Thermal magnetization of the spin-½ Heisenberg antiferromagnet in a field on the Lieb lattice with two types of bond at T = 6

The infinite Lieb lattice has sites A, B and C in each cell (x,y). With a bare letter meaning cell 0, the bonds of type 1 are the translates of A–B and A–B(−1,0); those of type 2 are the translates of A–C and A–C(0,−1). Each site has Pauli matrices σ = (X, Y, Z), and H is the sum of σᵢ·σⱼ over bonds of type 1, (1/4) σᵢ·σⱼ over bonds of type 2 and −4 Zᵢ over sites. Bound ⟨Z₁⟩, where spin 1 is on A, in any equilibrium state at temperature T = 6 that has all of H's symmetries.

Bounds are rounded outwards (lower ones down, upper ones up), unless marked "about". Gaps come from the printed numbers.

In equilibrium no local operator a can lower the free energy, which gives the energy–entropy balance ⟨a†[H,a]⟩/T ≥ ⟨a†a⟩ ln(⟨a†a⟩/⟨aa†⟩). The right side is convex, and so at least its tangent (1 + t)⟨a†a⟩ − c⟨aa†⟩ whenever c ≥ eᵗ.

Number the nearby sites 2 = B, 3 = B(−1,0), 4 = C, 5 = C(0,−1), 6 = A(1,0). Then [H, X₁] = −2iZ₁Y₂ + 2iY₁Z₂ − 2iZ₁Y₃ + 2iY₁Z₃ − (1/2)iZ₁Y₄ + (1/2)iY₁Z₄ − (1/2)iZ₁Y₅ + (1/2)iY₁Z₅ − 8iY₁ and [H, Z₁] = −2iY₁X₂ + 2iX₁Y₂ − 2iY₁X₃ + 2iX₁Y₃ − (1/2)iY₁X₄ + (1/2)iX₁Y₄ − (1/2)iY₁X₅ + (1/2)iX₁Y₅, and so on. Symmetry, with complex conjugation, reduces the averages needed below to m₁ = ⟨Z₁⟩, m₂ = ⟨Z₂⟩, m₃ = ⟨X₁X₂⟩, m₄ = ⟨Z₁Z₂⟩, m₅ = ⟨X₁X₄⟩, m₆ = ⟨Z₁Z₄⟩ and m₇ = ⟨Z₄⟩. Each inequality is scaled to whole numbers.

For a lower bound:
a = X₁ + iY₁ has ⟨a†a⟩ = 2 − 2m₁, ⟨aa†⟩ = 2 + 2m₁ and ⟨a†[H,a]⟩ = −16 + 16m₁ + 8m₂ − 8m₃ − 8m₄ − 2m₅ − 2m₆ + 2m₇, and with t = 1/4, c = 9/7 gives −109 + 325m₁ + 56m₂ − 56m₃ − 56m₄ − 14m₅ − 14m₆ + 14m₇ ≥ 0.
The positive operator (1 − Z₃)(1 − Z₁) gives 1 − m₁ − m₂ + m₄ ≥ 0.
The positive operator (1 − Z₄)(1 − Z₁) gives 1 − m₁ + m₆ − m₇ ≥ 0.
Added with weights 1, 54, 13, these make −42 + 258m₁ + 2m₂ − 56m₃ − 2m₄ − 14m₅ − m₆ + m₇ ≥ 0. As no m exceeds 1 in size, m₁ ≥ −17/129, about −0.132.

For an upper bound:
a = X₂ + iY₂ has ⟨a†a⟩ = 2 − 2m₂, ⟨aa†⟩ = 2 + 2m₂ and ⟨a†[H,a]⟩ = −16 + 8m₁ + 16m₂ − 8m₃ − 8m₄, and with t = −1/8, c = 23/26 gives −413 + 208m₁ + 965m₂ − 208m₃ − 208m₄ ≥ 0.
a = X₁ − iY₁ has ⟨a†a⟩ = 2 + 2m₁, ⟨aa†⟩ = 2 − 2m₁ and ⟨a†[H,a]⟩ = 16 + 16m₁ − 8m₂ − 8m₃ − 8m₄ − 2m₅ − 2m₆ − 2m₇, and with t = 2, c = 15/2 gives 35 − 55m₁ − 4m₂ − 4m₃ − 4m₄ − m₅ − m₆ − m₇ ≥ 0.
The positive operator (1 + X₁X₃)(1 + Y₁Y₃) gives 1 + 2m₃ − m₄ ≥ 0.
The positive operator (1 − Z₃)(1 − Z₁) gives 1 − m₁ − m₂ + m₄ ≥ 0.
Added with weights 1, 63, 225, 675, these make 2692 − 3932m₁ + 38m₂ − 10m₃ − 10m₄ − 63m₅ − 63m₆ − 63m₇ ≥ 0. As no m exceeds 1 in size, m₁ ≤ 2939/3932, about 0.747.

Imposing this for every a on k connected sites, at 12 equally spaced t up to ±1.375, with stationarity and positive density matrices on k + 1 sites, is a semidefinite program. Gaps are relative to the last interval's midpoint, 0.397.
k | shapes of k sites | unknown averages | m₁ ≥ | m₁ ≤ | gap | time
1 | 3 | 7 | −0.110 | 0.663 | 195% | 0.2 s
2 | 2 | 33 | 0.264 | 0.516 | 63% | 0.4 s
3 | 5 | 139 | 0.341 | 0.453 | 28% | 11 s

At k = 3, the range is [−1.000, 1.000] without the balance inequalities, [0.320, 0.644] with only the negative t, [0.286, 0.462] with only the positive t, and [0.336, 0.458] with four t up to ±1.125. Leaving out stationarity gives [0.329, 0.470]. At other temperatures, with the t spaced to suit, it is [0.143, 0.153] at T = 24, [0.243, 0.278] at T = 12, [0.394, 0.627] at T = 3 and [0.412, 0.760] at T = 3/2.